An electron around a charged core in a ring with a magnetic field and Robin walls: local-energy bounds

In effective atomic units, H = ½(−i∇ + A)² − 1/r acts in the 2D continuum region 3 < r < 6, with ∂ψ/∂r = ½ψ at r = 3 and ∂ψ/∂r = 0.25ψ at r = 6. The vector potential A_φ = 0.125r describes a uniform field B = 0.25. States go as e^(imφ). Bound E, the lowest level with m = −2, from both sides. Levels are counted within that sector.

Bounds, including intermediate ones, are rounded outwards (lower ones down, upper ones up). Gaps and shortfalls come from the printed numbers.

Here ½(m/r + A_φ)² = 2/r² − 0.25 + 0.0078125r². Since −1/r − 0.25 + 0.0078125r² ≥ −0.514, and the lowest level without it is at least 0.03633, E ≥ −0.4777.

Put r = 3 + 3x and write the radial function as f(x). On 0 < x < 1,
  Hf = [−(64 + 128x + 64x²)f″ − (64 + 64x)f′ − (335 + 636x − 198x² − 324x³ − 81x⁴)f]/(1152 + 2304x + 1152x²).
The boundary conditions are f′(0) = (3/2)f(0) and f′(1) = (3/4)f(1). If f > 0 inside, E lies between the extremes of the local energy e = Hf/f (Barta).

For f = a₀ + a₁x + a₂x² that means 3a₀ − 2a₁ = 0 and 3a₀ − a₁ − 5a₂ = 0, so f = 10 + 15x + 3x². Then e = (−4694 − 13497x − 9333x² + 4302x³ + 6264x⁴ + 2187x⁵ + 243x⁶)/(11520 + 40320x + 49536x² + 24192x³ + 3456x⁴), which is least at x = 0 and greatest at x = 1, so −0.408 ≤ E ≤ −0.112.

Degree 3 allows:
  f = 2 + 3x − 3x² + 2x³,
  f′ = 3 − 6x + 6x²,
  f″ = −6 + 12x,
  e = (−478 − 2085x − 1659x² + 1328x³ − 732x⁴ − 333x⁵ + 405x⁶ + 162x⁷)/(2304 + 8064x + 5760x² − 1152x³ + 1152x⁴ + 2304x⁵).
Expand both polynomials in x^j(1 − x)^(7 − j):
j | numerator | denominator | ratio
0 | −478 | 2304 | −0.2075
1 | −5431 | 24192 | −0.2245
2 | −24207 | 102528 | −0.2361
3 | −54972 | 229248 | −0.2398
4 | −70440 | 296064 | −0.2379
5 | −52464 | 225792 | −0.2324
6 | −21296 | 96768 | −0.2201
7 | −3392 | 18432 | −0.1840
The denominators are positive, so f has no other zero and e is a weighted mean of the ratios. Rows 3 and 7 prove −0.2398 ≤ E ≤ −0.1840.

Degree 7 does better:
  f = 128 + 192x − 180x² + 60x³ + 52x⁴ − x⁵ − 17x⁶ + 10x⁷,
  f′ = 192 − 360x + 180x² + 208x³ − 5x⁴ − 102x⁵ + 70x⁶,
  f″ = −360 + 360x + 624x² − 20x³ − 510x⁴ + 420x⁵,
  e = (−32128 − 111936x − 87924x² + 47404x³ − 36372x⁴ − 17097x⁵ + 2415x⁶ − 2388x⁷ − 5838x⁸ − 3609x⁹ + 1863x¹⁰ + 810x¹¹)/(147456 + 516096x + 382464x² − 124416x³ − 9216x⁴ + 187776x⁵ + 38016x⁶ − 28800x⁷ + 3456x⁸ + 11520x⁹).
Expand both polynomials in x^j(1 − x)^(11 − j):
j | numerator | denominator | ratio
0 | −32128 | 147456 | −0.217882
1 | −465344 | 2138112 | −0.217642
2 | −2974324 | 13653504 | −0.217843
3 | −11082152 | 50872320 | −0.217842
4 | −26856964 | 123356160 | −0.217719
5 | −44679701 | 205271424 | −0.217662
6 | −52338787 | 240375168 | −0.217738
7 | −43388732 | 199177344 | −0.217840
8 | −25070632 | 115122816 | −0.217773
9 | −9673680 | 44471808 | −0.217524
10 | −2262384 | 10400256 | −0.217532
11 | −244800 | 1124352 | −0.217725
Rows 0 and 9, rounded outwards, prove −0.217882 ≤ E ≤ −0.217523. Subdivision sharpens that to −0.217882 ≤ E ≤ −0.217612, with e least at x = 0.

The next level in the sector is Δ ≈ 0.629 higher. Polynomials fitted to flatten e about a numerical solution's energy, checked exactly, give:
degree | lower | upper | gap/Δ | seconds
4 | −0.2195 | −0.2151 | 0.0070 | 0.008
6 | −0.21797 | −0.21743 | 8.6e-4 | 0.01
8 | −0.217707 | −0.217686 | 3.3e-5 | 0.01
10 | −0.21769709 | −0.21769630 | 1.3e-6 | 0.02
13 | −0.2176966954 | −0.2176966881 | 1.2e-8 | 0.02

At E ≈ −0.2177 the eigenfunction's series begins 1 + 1.5x − 1.41x² + 0.479x³ + 0.347x⁴ + 0.194x⁵, and f/128 begins 1 + 1.5x − 1.41x² + 0.469x³ + 0.406x⁴ − 0.00781x⁵. The printed f of degree 7 has ⟨r⟩ ≈ 4.907, against 4.907 for the eigenfunction (both uncertified). Its bounds are 4.3e-4 Δ apart, while its mean energy is only 6.5e-9 Δ above E (from unrounded values). The comparison bound falls short of the best upper bound by 0.41 Δ (potential's minimum).

Local-energy bounds on the same level as the outer wall moves:
outer wall's r | lower | upper
5.1 | −0.26307 | −0.26306
5.7 | −0.23478 | −0.23477
6 | −0.21770 | −0.21769
6.9 | −0.16171 | −0.16170
Enlarging the cavity from 5.1 to 5.7 raises the level, which couldn't happen with ψ = 0 on that wall.